H in a slab of width 10 and in an electric field of 0.006, m = 2: a lower bound from the local energy, built term by term

An electron moves at distance r from a nucleus of charge 1 fixed at the origin. An electric field of 0.006 is parallel to z. A hard wall confines it to −5 ≤ z ≤ 5. E is the lowest level with angular momentum 2 about the z axis. In atomic units
  H = −∇²/2 + V, with V = 3z/500 − 1/r.
A large variational calculation gives E ≈ −0.024061 (computed). The task is to prove a lower bound without a basis set.

The configurations are |z| ≤ r with −5 ≤ z ≤ 5. The lowest state is unique and has no nodes beyond those that its symmetry forces, so it is χ times a function of r and z, where χ = (x + iy)². As ∇²χ = 0, ∇²(χf) = χΔf, where Δf = ∇²f + 2∇χ·∇f/χ. Then
  |∇r|² = 1, |∇z|² = 1, ∇r·∇z = z/r, Δr = 6/r, Δz = 0.

The local energy of φ = χ exp(−S) is
  W = Hφ/φ = V + ΔS/2 − |∇S|²/2.
For any state ψ of this form, integration by parts gives ⟨ψ|H − W|ψ⟩ = ∫|∇ψ − ψ∇φ/φ|²/2 ≥ 0, so E ≥ inf W (Barta's inequality). Here S must be finite inside the region. It may have cusps, but no kink across a surface, which would add a delta function to W. W is concave in the coefficients of S, so optimizing them is a convex problem with one constraint for each configuration, and only a few constraints are active. Adding a multiple of f to S changes W at the rate Δf/2 − ∇S·∇f. It can raise the best bound by at most its coefficient times the sum of these rates, weighted by the active constraints' Lagrange multipliers. Limits are for ε → 0⁺. Where W diverges, the constraint is that its leading coefficient is not negative, and the rates are those of that coefficient. The rates use the printed coefficients. Multipliers and optimized values are only computed. The multipliers add up to 1, apart from those where W diverges, and negligible ones are left out. “Proved” means that W ≥ the bound, with its denominators cleared, was verified rigorously for all configurations by Bernstein subdivision. Proved bounds are rounded down, and the gaps and their percentages come from the bounds and E as printed.

Start with S = αr + βz + γ ln(5 + z) + δ ln(5 − z), for which
  W = (3α − 1)/r − α²/2 + 3z/500 − γ/(2(5 + z)²) − δ/(2(5 − z)²) − (β + γ/(5 + z) − δ/(5 − z))²/2 − αz(β + γ/(5 + z) − δ/(5 − z))/r.
With δ = −0.08, γ = −0.5, β = 0.12 and α = 0.35, E ≥ −0.052 is proved, which leaves a gap of 0.028 to the computed E.
At the optimum, the active constraints are:
  (1) r = 1/ε + 0.5, z = −0.5 (far away, at 90° to +z): W → −α²/2 − β²/2 − 2βγ/9 + 2βδ/11 − 2γ²/81 + 4γδ/99 − 2δ²/121 − 2γ/81 − 2δ/121 − 3/1000, multiplier 0.54
  (2) r = 3.3, z = 3.3 (along +z): multiplier 0.24
  (3) r = 3.3, z = −3.3 (along −z): multiplier 0.22
Constraint (1) lies on r = 1/ε − z, where
  W → −α²/2 + 3z/500 − γ/(2(5 + z)²) − δ/(2(5 − z)²) − (β + γ/(5 + z) − δ/(5 − z))²/2.

Each new term comes from a scan of simple ones, with constants sized from the variational wave function. Every candidate in turn is added, with all the coefficients roughly optimized, and one is picked by how much of the gap it closes, with a penalty for a long Δf. The other candidates shown are sampled afterwards, favouring those that gain, but leaving out any that beat it or nearly tie. Pairs of the candidates shown are tried too, though some may be skipped. A pair is kept only if it looks clearly better than those tried that include the term picked and have no tiny coefficient. The search also tries dropping a term that it added earlier, or changing any constant in it. These tries are reported only when they are adopted.

Round 1. About 40 candidates are tried for a term ηf, including these:
  f = z⁴/(3 + r), Δf = 12z²/(3 + r) − 14z⁴/(r(3 + r)²) + 2z⁴/(3 + r)³.
  f = z⁴/(3 + r)², Δf = 12z²/(3 + r)² − 28z⁴/(r(3 + r)³) + 6z⁴/(3 + r)⁴.
  f = z²/(3 + r), Δf = 2/(3 + r) − 10z²/(r(3 + r)²) + 2z²/(3 + r)³.
  f = z²/(30 + r²), Δf = 2/(30 + r²) − 22z²/(30 + r²)² + 8r²z²/(30 + r²)³.
  f = ln(10 + z²), Δf = 2/(10 + z²) − 4z²/(10 + z²)².
  f = z³/(30 + r)³, Δf = 6z/(30 + r)³ − 36z³/(r(30 + r)⁴) + 12z³/(30 + r)⁵.
  f = r² − z², Δf = 12. It makes ε²W → −2η² at r = 1/ε, z = 0, so η = 0.
With all the coefficients optimized again:
  f | rates at (1), (2), (3) | weighted sum | best η | bound
  z⁴/(3 + r) | 0, −4.6, −5.7 | −2.4 | −0.0047 | −0.0443
  z⁴/(3 + r)² | 0, −1.4, −1.5 | −0.67 | −0.033 | −0.0415
  z²/(3 + r) | 0, −0.57, −0.61 | −0.27 | −0.13 | −0.0336
  z²/(30 + r²) | 0, −0.094, −0.10 | −0.045 | −0.84 | −0.0316
  ln(10 + z²) | 0.095, −0.15, −0.16 | −0.020 | −0.14 | −0.0495
  z³/(30 + r)³ | 0, −0.000250, 0.000296 | 0.0000051 | no gain (meaning under about 1% of what is left to gain)
Keep z²/(30 + r²), so that S = αr + βz + γ ln(5 + z) + δ ln(5 − z) + ηz²/(30 + r²).
With η = −0.8, δ = −0.78, γ = −0.89, β = 0.06 and α = 0.356, E ≥ −0.0318 is proved, which leaves a gap of 0.0077.
At the optimum, the active constraints are:
  (1) r = 5.5, z = −0.3 (at 93° to +z): multiplier 0.67
  (2) r = 1/ε + 0.6, z = −0.6 (far away, at 90° to +z): multiplier 0.27
  (3) r = 4.1, z = 4.1 (along +z): multiplier 0.03
  (4) r = 4.3, z = −4.3 (along −z): multiplier 0.03
Constraint (3) lies on r = z, where
  W = (3α − 1)/z + 3z/500 + η/(30 + z²) − 11ηz²/(30 + z²)² + 4ηz⁴/(30 + z²)³ − γ/(2(5 + z)²) − δ/(2(5 − z)²) − (α + β + 2ηz/(30 + z²) − 2ηz³/(30 + z²)² + γ/(5 + z) − δ/(5 − z))²/2.

Round 2. About 40 candidates are tried for a term ζf, including these:
  f = r² − z². It makes ε²W → −2ζ² at r = 1/ε, z = 0, so ζ = 0.
  f = ln(10 + z²).
  f = z², Δf = 2.
  f = r²/(30 + r), Δf = 14/(30 + r) − 10r/(30 + r)² + 2r²/(30 + r)³.
  f = z⁴/(3 + r)².
  f = z³, Δf = 6z.
One more from the sample is left out, because its weighted sum of rates is unreliable.
With all the coefficients optimized again:
  f | rates at (1), (2), (3), (4) | weighted sum | best ζ | bound
  ln(10 + z²) | 0.098, 0.089, −0.34, −0.43 | 0.067 | 0.052 | −0.0289
  z² | 1.0, 1.0, −8.0, −11 | 0.37 | 0.0070 | −0.0289
  r²/(30 + r) | 0.075, −0.36, −0.059, −0.14 | −0.053 | −0.0082 | −0.0313
  z⁴/(3 + r)² | 0.0075, 0, −4.6, −6.3 | −0.32 | −0.016 | −0.0277
  z³ | −0.90, −1.8, −43, 65 | −0.43 | −0.00056 | −0.0314
Keep z⁴/(3 + r)², so that S = αr + βz + γ ln(5 + z) + δ ln(5 − z) + ηz²/(30 + r²) + ζz⁴/(3 + r)².
With ζ = −0.016, η = −0.8, δ = −0.9, γ = −0.99, β = 0.0636 and α = 0.355, E ≥ −0.0279 is proved, which leaves a gap of 0.0038.
At the optimum, the active constraints are:
  (1) r = 7.3, z = −1.4 (at 101° to +z): multiplier 0.774
  (2) r = 7.3, z = 2.8 (at 67° to +z): multiplier 0.2
  (3) r = 1/ε + 0.5, z = −0.5 (far away, at 90° to +z): W → −α²/2 − β²/2 − 2βγ/9 + 2βδ/11 − 2γ²/81 + 4γδ/99 − 2δ²/121 − 2γ/81 − 2δ/121 − 3/1000, multiplier 0.02
  (4) r = 4.4, z = 4.4 (along +z): multiplier 0.004
  (5) r = 4.76, z = −4.76 (along −z): multiplier 0.002
Constraint (5) lies on r = −z, where
  W = (1 − 3α)/z + 3z/500 + 6ζz²/(3 − z)² + 14ζz³/(3 − z)³ + 3ζz⁴/(3 − z)⁴ + η/(30 + z²) − 11ηz²/(30 + z²)² + 4ηz⁴/(30 + z²)³ − γ/(2(5 + z)²) − δ/(2(5 − z)²) − (α − β − 4ζz³/(3 − z)² − 2ζz⁴/(3 − z)³ − 2ηz/(30 + z²) + 2ηz³/(30 + z²)² − γ/(5 + z) + δ/(5 − z))²/2.

Round 3. About 40 candidates are tried for a term κf, including these:
  f = ln(3 + z²), Δf = 2/(3 + z²) − 4z²/(3 + z²)².
  f = z³/(30 + r)², Δf = 6z/(30 + r)² − 24z³/(r(30 + r)³) + 6z³/(30 + r)⁴.
  f = z³.
  f = z²/(3 + r).
  f = rz, Δf = 8z/r. It makes ε²W → −κ²/2 at r = 1/ε, z = 0, so κ = 0.
With all the coefficients optimized again:
  f | rates at (1), (2), (3), (4), (5) | weighted sum | best κ | bound
  ln(3 + z²) | −0.020, −0.26, 0.26, −0.68, −1.6 | −0.068 | −0.0033 | −0.0275
  z³/(30 + r)² | −0.0025, −0.0013, 0, −0.069, 0.21 | −0.0021 | −0.48 | −0.0272
  z³ | −3.5, −1.5, −1.5, −83, 270 | −2.8 | −0.00047 | −0.0271
  z²/(3 + r) | 0.063, −0.14, 0, −1.6, −3.8 | 0.0068 | 0.027 | −0.0276
Keep z³, so that S = αr + βz + γ ln(5 + z) + δ ln(5 − z) + ηz²/(30 + r²) + ζz⁴/(3 + r)² + κz³.
With κ = −0.0005, ζ = −0.02, η = −0.9, δ = −0.976, γ = −0.98, β = 0.0436 and α = 0.3607, E ≥ −0.0272 is proved, which leaves a gap of 0.0031.
At the optimum, the active constraints are:
  (1) r = 6.1, z = 1.3 (at 78° to +z): multiplier 0.481
  (2) r = 7.9, z = −2.1 (at 105° to +z): multiplier 0.44
  (3) r = 1/ε + 0.3, z = −0.3 (far away, at 90° to +z): multiplier 0.07
  (4) r = 4.64, z = −4.64 (along −z): multiplier 0.005
  (5) r = 4.6, z = 4.6 (along +z): multiplier 0.004

Round 4. About 40 candidates are tried for a term νf, including these:
  f = z²/(3 + r).
  f = z⁴/(30 + r), Δf = 12z²/(30 + r) − 14z⁴/(r(30 + r)²) + 2z⁴/(30 + r)³.
  f = ln(30 + r − z), Δf = 6/(r(30 + r − z)) − 2/(30 + r − z)² + 2z/(r(30 + r − z)²).
  f = 1/(3 + r − z), Δf = −6/(r(3 + r − z)²) + 4/(3 + r − z)³ − 4z/(r(3 + r − z)³).
  f = z².
With all the coefficients optimized again:
  f | rates at (1), (2), (3), (4), (5) | weighted sum | best ν | bound
  z²/(3 + r) | 0.049, 0.0039, 0, −2.6, −2.3 | 0.0031 | 0.034 | −0.02695
  z⁴/(30 + r) | 0.23, 0.48, 0, −28, −24 | 0.086 | 0.0095 | −0.02643
  ln(30 + r − z) | 0.0078, −0.0066, 0, −0.13, 0.022 | 0.00029 | no gain
  1/(3 + r − z) | −0.0015, 0.0025, 0, 0.035, −0.072 | 0.00027 | no gain
  z² | 0.51, 0.10, 1.0, −25, −22 | 0.15 | 0.0018 | −0.02687
Keep z⁴/(30 + r), so that S = αr + βz + γ ln(5 + z) + δ ln(5 − z) + ηz²/(30 + r²) + ζz⁴/(3 + r)² + κz³ + νz⁴/(30 + r).
With ν = 0.009, κ = −0.00048, ζ = −0.038, η = −0.8, δ = −0.967, γ = −0.97, β = 0.041 and α = 0.358, E ≥ −0.0266 is proved, which leaves a gap of 0.0025.

So far, S = 0.358r + 0.041z − 0.97 ln(5 + z) − 0.967 ln(5 − z) − 0.8z²/(30 + r²) − 0.038z⁴/(3 + r)² − 0.00048z³ + 0.009z⁴/(30 + r)
gives E ≥ −0.0266. The gap is 9.1% of the first one. Optimized, all the terms give −0.0264, and leaving out one that was added earlier would give:
  without z²/(30 + r²): −0.0359
  without z⁴/(3 + r)²: −0.0283
  without z³: −0.0274

The search went further. Those steps are left out, as each gained little or was not proved, but they did lead to a better bound. The best one proved is E ≥ −0.02579, which leaves a gap of 0.0017, and comes from
  S = 0.3434r + 0.0744z − 0.968 ln(5 + z) − 0.97 ln(5 − z) − 0.77z²/(30 + r²) − 0.038z⁴/(3 + r)² − 0.00058z³ + 0.009z⁴/(30 + r) + 1.2 ln(30 + r − z) − 0.15 ln(3 + r).